⁵¹V in the f7/2–p3/2–f5/2–p1/2 shell model with a surface delta force

⁵¹V is modelled as three protons outside an inert ⁴⁸Ca core, in the finite basis of the orbits 0f7/2, 1p3/2, 0f5/2 and 1p1/2 at ε = 0, 3.5, 4.7 and 6 MeV. They interact only through the surface delta force −4πA δ(Ω₁₂), with all radial integrals set to 1 and A = 0.3 MeV. Bound the ground-state energy E, the lowest of 145 levels.

Bounds are rounded outwards (lower ones down, upper ones up). Gaps come from the printed numbers, and each set of other percentages is rounded to sum to 100%, counting any unlisted rest.

Some diagonal elements of the interaction V, in MeV:
f7/2–f7/2, J = 0, 2, 4, 6: −1.20, −0.29, −0.14, −0.07
f7/2–p3/2, J = 2…5: −0.62, 0, −0.19, 0
f7/2–f5/2, J = 1…6: 0, −0.07, 0, −0.16, 0, −0.42
p3/2–p3/2, J = 0, 2: −0.60, −0.12
p3/2–f5/2, J = 1…4: 0, −0.10, 0, −0.34
f5/2–f5/2, J = 0, 2, 4: −0.90, −0.21, −0.09
Between J = 0 pairs in f7/2, p3/2, f5/2, p1/2, V ≈ [−1.20, −0.85, −1.04, −0.60; −0.85, −0.60, −0.73, −0.42; −1.04, −0.73, −0.90, −0.52; −0.60, −0.42, −0.52, −0.30].

Average over all determinants of (f7/2)³. Pair counts times means of the unrounded V are 3·(−0.171) for f7/2–f7/2. With Σε = 0, this centroid gives E ≤ −0.51.

H is the sum over 3 pairs of V + (ε₁ + ε₂)/2, whose lowest eigenvalues are at least −1.702 (J = 0), −0.558 (J = 2), −0.212 (J = 4) and −0.085 (J = 6). So E ≥ 3·(−1.702) ≥ −5.11. By Sasaki's bound one pair state holds at most (3 − 1)/2 = one pair, so filling the multiplets gives E ≥ 1·(−1.702) + 2·(−0.558) ≥ −2.82.

Minimizing ⟨H⟩ over two-body density matrices that obey necessary conditions gives a lower bound. Coupled to good angular momentum, the matrix has 94 entries. D, Q and G require ⟨O†O⟩ ≥ 0 for O = aa, a†a† and a†a, and T1 and T2 require ⟨O†O + OO†⟩ ≥ 0 for a†a†a† and a†a†a, in blocks labelled by the rank of O. Where a row's optimum clearly violates a block not yet imposed, one is named.
conditions | blocks, largest size | E ≥ | gap | violated eigenvalue | time
D | 7, 8 | −5.11 | 123% | G(1): −0.34 | 20 ms
DQ | 14, 8 | −5.11 | 123% | G(1): −0.34 | 30 ms
DG | 15, 13 | −2.17 | 25% | – | 60 ms
DQG | 22, 13 | −2.17 | 25% | – | 70 ms
+T1 | 31, 28 | −2.17 | 25% | – | 0.2 s
+T2 | 41, 89 | −2.17 | 25% | – | 2 s
From above, Hartree–Fock (0.1 s) gives −0.79 and diagonalization (145 states, 7 ms) gives −1.43. So −2.17 ≤ E ≤ −1.43 MeV, with the lower bound from the DG row, whose own certificate isn't printed. Gaps to that upper bound are shares of 3.00 MeV, the depth of V's lowest eigenvalue.

In the trial state, the DQG certificate's squares make up its gap of 0.74 MeV (G 99%, D 1%). Of its 8 G blocks, these matter most. Listed, from unrounded values, are the lowest eigenvalue at the DQ optimum, the MeV lost if the block is dropped, its squares' value in the trial state, and the main transitions in its leading square.
block | eigenvalue | loss | value | transitions
(5) | −0.34 | 0.12 | 0.16 | 58% p3/2→f7/2, 33% f7/2→f7/2, 6% f5/2→f7/2
(3) | −0.34 | 0.093 | 0.24 | 31% f5/2→f5/2, 31% p1/2→f5/2, 20% f5/2→p1/2
(1) | −0.34 | 0.069 | 0.30 | 38% f5/2→f5/2, 29% f5/2→p3/2, 18% p3/2→f5/2
(2) | −0.08 | 0.0066 | 0.02 | 19% f5/2→p3/2, 16% p1/2→p3/2, 15% p3/2→f7/2

The orbits' occupations (uncertified), and the number of pairs in the fullest J = 0 state, with I the total spin:
optimum | f7/2 | p3/2 | f5/2 | p1/2 | pairs | ⟨I²⟩
DQ | 2.68 | 0.14 | 0.14 | 0.03 | 3.00 | −44.0
DQG | 2.91 | 0.04 | 0.04 | 0.01 | 1.32 | 0.0
+T1 | 2.91 | 0.04 | 0.04 | 0.01 | 1.32 | 0.0
+T2 | 2.91 | 0.04 | 0.04 | 0.01 | 1.32 | 0.008
Hartree–Fock | 2.99 | 0.01 | <0.001 | <0.001 | 0.25 | 15.8
diagonalization | 2.95 | 0.03 | 0.02 | 0.01 | 0.75 | 15.8
The +T2 optimum is still no state, as an odd number of nucleons has ⟨I²⟩ ≥ 3/4.

The lowest level of each of these spins, with the same H, has these two lower bounds and upper bound:
I | DQG | +T2 | E ≤
1/2 | −2.16 | −2.15 | 2.96
3/2 | −2.11 | −2.08 | −0.66
5/2 | −2.02 | −1.95 | −0.82
7/2 | −1.88 | −1.76 | −1.43
9/2 | −1.70 | −1.51 | −0.48
11/2 | −1.41 | −1.19 | −0.52
13/2 | −1.05 | −0.80 | 3.14
These figures can't order I = 1/2, 3/2, 5/2 or 9/2 against I = 7/2. Above the I = 7/2 level, I = 11/2 lies at 0.24 to 1.24 and I = 13/2 lies at 0.63 to 4.90 MeV.